The electron repulsion of cis-HAsAsH from density matrices under an energy cap

HAsAsH is a chain H–As–As–H with dihedral angle τ (0° is cis), with its middle bond along z, lying in the yz plane when planar. It has As–H = 1.53 Å, As–As = 2.27 Å, ∠HAsAs = 98° and τ = 0°. Ĥ is the Coulomb Hamiltonian of 8 electrons (60 more are frozen) in 8 orbitals: 12a₁² 12b₂² 13a₁² 5b₁² of Hartree–Fock (RHF) in cc-pVDZ, and the 4 virtual combinations closest to the STO-3G space. Its rounded integrals define a finite-basis problem, not the continuum one. Energies are in mEh, with totals counted from E(RHF) = −4469.484 Eh. The Fock levels are 12a₁ −509 (61% on As), 12b₂ −396 (68% on As), 13a₁ −368 (100% on As), 5b₁ −322 (100% on As), 5a₂ 57 (100% on As), 13b₂ 269 (99% on As), 14a₁ 314 (51% on As) and 14b₂ 417 (57% on As). Percentages are uncertified weights of orbitals on sets of like atoms and, below, of vectors in excitations i → a of the RHF determinant (only the largest are listed).

ψ is the lowest of 480 ¹A₁ states (in C₂v), and A is the electron repulsion, Σ1/r_ij over pairs of the 8 active electrons (in Eh). Operators are projected on these states. Enclose ⟨A⟩ in ψ by semidefinite programs over the 334 elements of the one- and two-electron density matrices, given the electron number N, the spin S and an upper bound U on the energy. Bounds are rounded outwards. Widths are taken from the printed bounds; other table entries, intermediate steps and diagnostics use unrounded values.

On the ¹A₁ states, verified factorizations give A₋ = 7.11 ≤ A ≤ A₊ = 10.02. Every state has ⟨O†O⟩ ≥ 0 for O ~ aa (D), a†a† (Q) and a†a (G), and ⟨O†O + OO†⟩ ≥ 0 for aaa (T1) and a†aa (T2). For O ~ a†a that keep its spin and spatial symmetry, the eigenstate ψ also obeys 6 Brillouin equations ⟨[Ĥ, O]⟩ = 0 (B) and, being the lowest, stability, ⟨[O†, [Ĥ, O]]⟩ ≥ 0 (St). So ⟨A⟩ lies between the extremes of A over all density matrices that pass these tests and have ⟨Ĥ⟩ ≤ U; no gap is needed. With U = −67.38, from full CI, verified dual solutions give these intervals, whose widths are in units of 0.107, the distance from RHF's 7.501 to the uncertified true 7.394:
conditions | largest block | seconds | energy ≥ | ⟨A⟩ | width
D and occupations ≤ 2 | 14 | 0.48 | −1640 | [4.77, 7.58] | 26
DQ | 14 | 0.69 | −658 | [5.57, 7.54] | 18
DQG | 20 | 1.5 | −75.2 | [7.32, 7.45] | 1.2
DQG + B | 20 | 1.2 | −75.2 | [7.349, 7.415] | 0.62
DQG + T1 + T2 | 144 | 29 | −67.66 | [7.382, 7.405] | 0.21
DQG + T1 + T2 + B | 144 | 28 | −67.66 | [7.387, 7.400] | 0.12

B removes 49% of the DQG width. It cannot raise the energy bound, since the relaxed set is closed under orbital rotations. T1 and T2 take the distance from that bound to U from 7.82 to 0.28, for which a square-root law predicts a width of 0.13×√(0.28/7.82) ≈ 0.025; it is 0.023. Keeping occupations between 0 and 2, DQG + B gives [7.330, 7.419] without D, [7.332, 7.419] without Q and [5.57, 7.44] without G.

On states of this N and S, with the squares O†O sorted by O's spin, the DQG certificates read, with rounded multipliers, A − 7.32 ⪰ 0.00341(U − Ĥ) + squares, whose mean in ψ includes 61% from singlet G, 18% from triplet G and 10% from singlet Q; and 7.45 − A ⪰ 0.00428(U − Ĥ) + squares, whose mean in ψ includes 61% from singlet G, 24% from triplet G and 5.8% from triplet D. DQG's extreme one-electron density matrices (uncertified) differ most in:
element | at the minimum | in ψ | at the maximum
12a₁–14a₁ | 0.072 | 0.002 | −0.086
12b₂–13b₂ | −0.045 | 0.028 | 0.099
12b₂–14b₂ | 0.090 | 0.029 | −0.012
13a₁–14a₁ | 0.050 | 0.020 | −0.037
The minimum has |⟨[Ĥ, O]⟩| = 130 for the rotation of 12a₁ into 14a₁, and a violated doublet T2 condition, led by a†(5a₂) a(5b₁) a(5a₂). The maximum has |⟨[Ĥ, O]⟩| = 130 for the rotation of 12a₁ into 14a₁, and a violated doublet T2 condition, led by a†(5a₂) a(5b₁) a(5a₂).

Looser caps give these intervals, beside the extremes over genuine states under the same cap:
cap U | all ¹A₁ states (uncertified) | DQG | DQG + B | DQG + B + St
none | – | [7.08, 10.05] | [7.14, 10.05] | [7.15, 8.33]
0 (RHF) | [7.25, 7.60] | [7.22, 7.60] | [7.29, 7.51] | [7.29, 7.51]
−63.3 (CISD) | [7.353, 7.439] | [7.31, 7.46] | [7.342, 7.424] | [7.342, 7.424]
−67.38 (full CI) | [7.3929, 7.3955] | [7.32, 7.45] | [7.349, 7.415] | [7.349, 7.415]

Under the RHF cap, DQG + B gives a narrower interval than perfect knowledge of which density matrices belong to states would. With no cap, B and St leave 40% of DQG's interval, and B alone 98%. The RHF value, 7.5011, is first excluded by DQG, and DQG + T1 + T2 + B proves that correlation in this space lowers ⟨A⟩ by 0.101 to 0.115 Eh.